Two strictly correlated electrons in a nanocrystal of 8 cubes

In continuous space, the density ρ is constant on unit cubes, listed with their lowest corners: A (1,0,0) 0.25, B (2,0,0) 0.1, C (1,1,0) 0.2, D (2,1,0) 0.35, E (1,0,1) 0.1, F (0,1,1) 0.25, G (1,1,1) 0.35, H (2,1,1) 0.4. Pairs at distance d repel with w = 1/√(d² + 1). V is the least mean repulsion of any plan, a joint distribution of the 2 positions with density ρ.

Bounds on V are rounded outwards (lower ones down, upper ones up), and the constant κ is rounded up. Gaps come from the printed numbers.

With ∫rρ = (3.6, 2.55, 2.1) and ∫r²ρ = 14.20, the mean d² of a pair is at most 2(14.20 − 23.87/2) = 4.53, which would need a fixed centre of mass. As w is falling and convex in d², V ≥ 0.425.

A plan on cell centres becomes a continuous one, with the same distances, when all particles slide together across their cells. This one gives V ≤ 0.516:
probability | cells | d² | repulsion, rounded
0.05 | AG | 2 | 0.577
0.2 | AH | 3 | 0.500
0.1 | BG | 3 | 0.500
0.1 | CE | 2 | 0.577
0.1 | CH | 2 | 0.577
0.15 | DF | 5 | 0.408
0.2 | DG | 2 | 0.577
0.1 | FH | 4 | 0.447

For a lower bound, take any plan and round each coordinate up or down at random, independently and without bias, to a mesh of spacing h. That adds a variance of h²/6 on average, so if w″ ≤ κ the repulsion rises by at most κh²/6 for each pair and axis, or κh²/2 in all. Here w″ peaks at d² = 1.5, and κ = 0.203 suffices. Whatever the plan, each cell's weight goes equally to its corners, giving node occupations m. So for any potential u on the nodes, the rounded plan costs at least the mesh bound, Σmu + min(repulsion − Σu), minimized over all their configurations. For h = 1, with an optimal u rounded:
y = 0, z = 0, x = 1, 2, 3: m = 0.03125, 0.04375, 0.0125; u = 0.096, 0.126, 0.096
y = 1, z = 0, x = 1, 2, 3: m = 0.05625, 0.1125, 0.05625; u = 0.139, 0.201, 0.139
y = 2, z = 0, x = 1, 2, 3: m = 0.025, 0.06875, 0.04375; u = 0.122, 0.162, 0.122
y = 0, z = 1, x = 1, 2, 3: m = 0.04375, 0.05625, 0.0125; u = 0.126, 0.165, 0.116
y = 1, z = 1, x = 0, 1, 2, 3: m = 0.03125, 0.14375, 0.21875, 0.10625; u = 0.069, 0.201, 0.323, 0.191
y = 2, z = 1, x = 0, 1, 2, 3: m = 0.03125, 0.1, 0.1625, 0.09375; u = 0.03, 0.162, 0.227, 0.152
y = 0, z = 2, x = 1, 2: m = 0.0125, 0.0125; u = 0.096, 0.116
y = 1, z = 2, x = 0, 1, 2, 3: m = 0.03125, 0.0875, 0.10625, 0.05; u = 0.03, 0.139, 0.191, 0.139
y = 2, z = 2, x = 0, 1, 2, 3: m = 0.03125, 0.075, 0.09375, 0.05; u = 0, 0.122, 0.152, 0.122
Rounded down, Σmu is 0.3465 and the minimum is 0.0549, with particles at (1, 0, 0) and (2, 2, 1).

Finer meshes, with upper bounds from sliding plans across cells of side h (the best of which stands for V in gap/V), give
h | nodes | mesh bound | κh²/2, rounded up | V ≥ | V ≤ | gap/V | time
1 | 30 | 0.401 | 0.102 | 0.299 | 0.516 | 48% | 0.02 s
1/2 | 135 | 0.436 | 0.026 | 0.410 | 0.466 | 12% | 0.04 s
1/3 | 364 | 0.4434 | 0.0113 | 0.4321 | 0.4571 | 5.5% | 0.2 s
1/4 | 765 | 0.4462 | 0.0064 | 0.4398 | 0.4540 | 3.1% | 0.6 s

Averages over the finest plan (uncertified):
one electron in | its partner's position | distance
A, around (1.5, 0.5, 0.5) | (2.2, 1.7, 1.5) | 1.9
B, around (2.5, 0.5, 0.5) | (1.3, 1.8, 1.4) | 2.0
C, around (1.5, 1.5, 0.5) | (2.3, 1.1, 1.7) | 1.9
D, around (2.5, 1.5, 0.5) | (1.1, 1.2, 1.6) | 2.0
E, around (1.5, 0.5, 1.5) | (2.1, 1.8, 0.6) | 1.9
F, around (0.5, 1.5, 1.5) | (2.4, 1.3, 0.9) | 2.1
G, around (1.5, 1.5, 1.5) | (2.3, 1.0, 0.4) | 1.9
H, around (2.5, 1.5, 1.5) | (1.1, 1.1, 0.7) | 2.0